Local energies for two electrons on a graph of five sites and five bonds

The bonds ⟨ij⟩ are 1–2, 1–3, 2–4, 3–4, 4–5. An up and a down electron hop with amplitude −t, and have energy U on the same site and V on bonded sites. Enclose the lowest eigenvalue E₀ for
  (a) t = 2 on 1–2, 1–3 and 3 elsewhere; U = −2; V = −2
  (b) t = 2; U = 6; V = 3

Bounds are rounded outwards (lower ones down, upper ones up). Percentages come from the rounded numbers as printed.

(a) Let ψ depend on the particles' sites, in the order named. No off-diagonal element is positive, so by Perron–Frobenius some ground state is nonnegative and has every symmetry. Up to the site permutation (2 3), and exchanging the electrons, the amplitudes (with their weights) are ψ₁ on [1,1] (1), ψ₂ on [1,2] (4), ψ₃ on [1,4] (2), ψ₄ on [1,5] (2), ψ₅ on [2,2] (2), ψ₆ on [2,3] (2), ψ₇ on [2,4] (4), ψ₈ on [2,5] (4), ψ₉ on [4,4] (1), ψ₁₀ on [4,5] (2), ψ₁₁ on [5,5] (1). The weight w counts the configurations that share an amplitude. H is symmetric for the squared norm Σ wψ², and ⟨H⟩ = Σ wψ(Hψ)/Σ wψ². On the amplitudes, H acts as
  (Hψ)₁ = −2ψ₁ − 8ψ₂
  (Hψ)₂ = −2ψ₁ − 2ψ₂ − 3ψ₃ − 2ψ₅ − 2ψ₆
  (Hψ)₃ = −6ψ₂ − 3ψ₄ − 4ψ₇
  (Hψ)₄ = −3ψ₃ − 4ψ₈
  (Hψ)₅ = −4ψ₂ − 2ψ₅ − 6ψ₇
  (Hψ)₆ = −4ψ₂ − 6ψ₇
  (Hψ)₇ = −2ψ₃ − 3ψ₅ − 3ψ₆ − 2ψ₇ − 3ψ₈ − 3ψ₉
  (Hψ)₈ = −2ψ₄ − 3ψ₇ − 3ψ₁₀
  (Hψ)₉ = −12ψ₇ − 2ψ₉ − 6ψ₁₀
  (Hψ)₁₀ = −6ψ₈ − 3ψ₉ − 2ψ₁₀ − 3ψ₁₁
  (Hψ)₁₁ = −6ψ₁₀ − 2ψ₁₁
The row sums are −10, −11, −13, −7, −12, −10, −16, −8, −20, −14, −8, so E₀ ≥ −20 (Gershgorin).

For any positive ψ, the lowest level is a weighted average of the entry-by-entry ratios Hψ/ψ, as the overlap of ψ with that nonnegative ground state shows. So the least ratio is a lower bound (Barta), while ⟨H⟩ is an upper bound. ψ = (2, 3, 3, 2, 3, 3, 4, 2, 6, 3, 2) gives Hψ = (−28, −31, −40, −17, −42, −36, −56, −25, −78, −42, −22), with ratios of about −14, −10.33, −13.33, −8.5, −14, −12, −14, −12.5, −13, −14, −11. The least gives E₀ ≥ −14, and ⟨H⟩ = (−56 − 372 − 240 − 68 − 252 − 216 − 896 − 200 − 468 − 252 − 44)/(4 + 36 + 18 + 8 + 18 + 18 + 64 + 16 + 36 + 18 + 4) = −383/30 ≤ −12.7666.

ψ = (5, 6, 8, 4, 9, 8, 13, 6, 20, 11, 6) gives Hψ = (−58, −80, −100, −48, −120, −102, −171, −80, −262, −136, −78), with ratios of about −11.6, −13.33, −12.5, −12, −13.33, −12.75, −13.15, −13.33, −13.1, −12.36, −13. The least gives E₀ ≥ −40/3 ≥ −13.3334, and ⟨H⟩ = (−290 − 1920 − 1600 − 384 − 2160 − 1632 − 8892 − 1920 − 5240 − 2992 − 468)/(25 + 144 + 128 + 32 + 162 + 128 + 676 + 144 + 400 + 242 + 36) ≤ −12.9891.

Hence −13.3334 ≤ E₀ ≤ −12.9891, a gap of 3.1% of the trial energy's depth below the best unsymmetrized configuration (at −2). Numerically (uncertified) E₀ ≈ −13.0010, so the lower bound has 97% of the slack.

(b) Now
  (Hψ)₁ = 6ψ₁ − 8ψ₂
  (Hψ)₂ = −2ψ₁ + 3ψ₂ − 2ψ₃ − 2ψ₅ − 2ψ₆
  (Hψ)₃ = −4ψ₂ − 2ψ₄ − 4ψ₇
  (Hψ)₄ = −2ψ₃ − 4ψ₈
  (Hψ)₅ = −4ψ₂ + 6ψ₅ − 4ψ₇
  (Hψ)₆ = −4ψ₂ − 4ψ₇
  (Hψ)₇ = −2ψ₃ − 2ψ₅ − 2ψ₆ + 3ψ₇ − 2ψ₈ − 2ψ₉
  (Hψ)₈ = −2ψ₄ − 2ψ₇ − 2ψ₁₀
  (Hψ)₉ = −8ψ₇ + 6ψ₉ − 4ψ₁₀
  (Hψ)₁₀ = −4ψ₈ − 2ψ₉ + 3ψ₁₀ − 2ψ₁₁
  (Hψ)₁₁ = −4ψ₁₀ + 6ψ₁₁
The row sums are −2, −5, −10, −6, −2, −8, −7, −6, −6, −5, 2, so E₀ ≥ −10.

ψ = (2, 3, 5, 4, 3, 4, 4, 4, 4, 3, 1) gives Hψ = (−12, −19, −36, −26, −10, −28, −28, −22, −20, −17, −6), with ratios of about −6, −6.33, −7.2, −6.5, −3.33, −7, −7, −5.5, −5, −5.67, −6. The least gives E₀ ≥ −36/5 = −7.2, and ⟨H⟩ = (−24 − 228 − 360 − 208 − 60 − 224 − 448 − 352 − 80 − 102 − 6)/(4 + 36 + 50 + 32 + 18 + 32 + 64 + 64 + 16 + 18 + 1) = −2092/335 ≤ −6.2447.

ψ = (6, 9, 17, 12, 7, 13, 12, 10, 10, 7, 3) gives Hψ = (−36, −59, −108, −74, −42, −84, −78, −62, −64, −45, −10), with ratios of about −6, −6.56, −6.35, −6.17, −6, −6.46, −6.5, −6.2, −6.4, −6.43, −3.33. The least gives E₀ ≥ −59/9 ≥ −6.5556, and ⟨H⟩ = (−216 − 2124 − 3672 − 1776 − 588 − 2184 − 3744 − 2480 − 640 − 630 − 30)/(36 + 324 + 578 + 288 + 98 + 338 + 576 + 400 + 100 + 98 + 9) ≤ −6.3564.

Hence −6.5556 ≤ E₀ ≤ −6.3564, a gap of 3.1% of the trial energy's depth below the best unsymmetrized configuration (at 0). Numerically E₀ ≈ −6.3630, so the lower bound has 97% of the slack.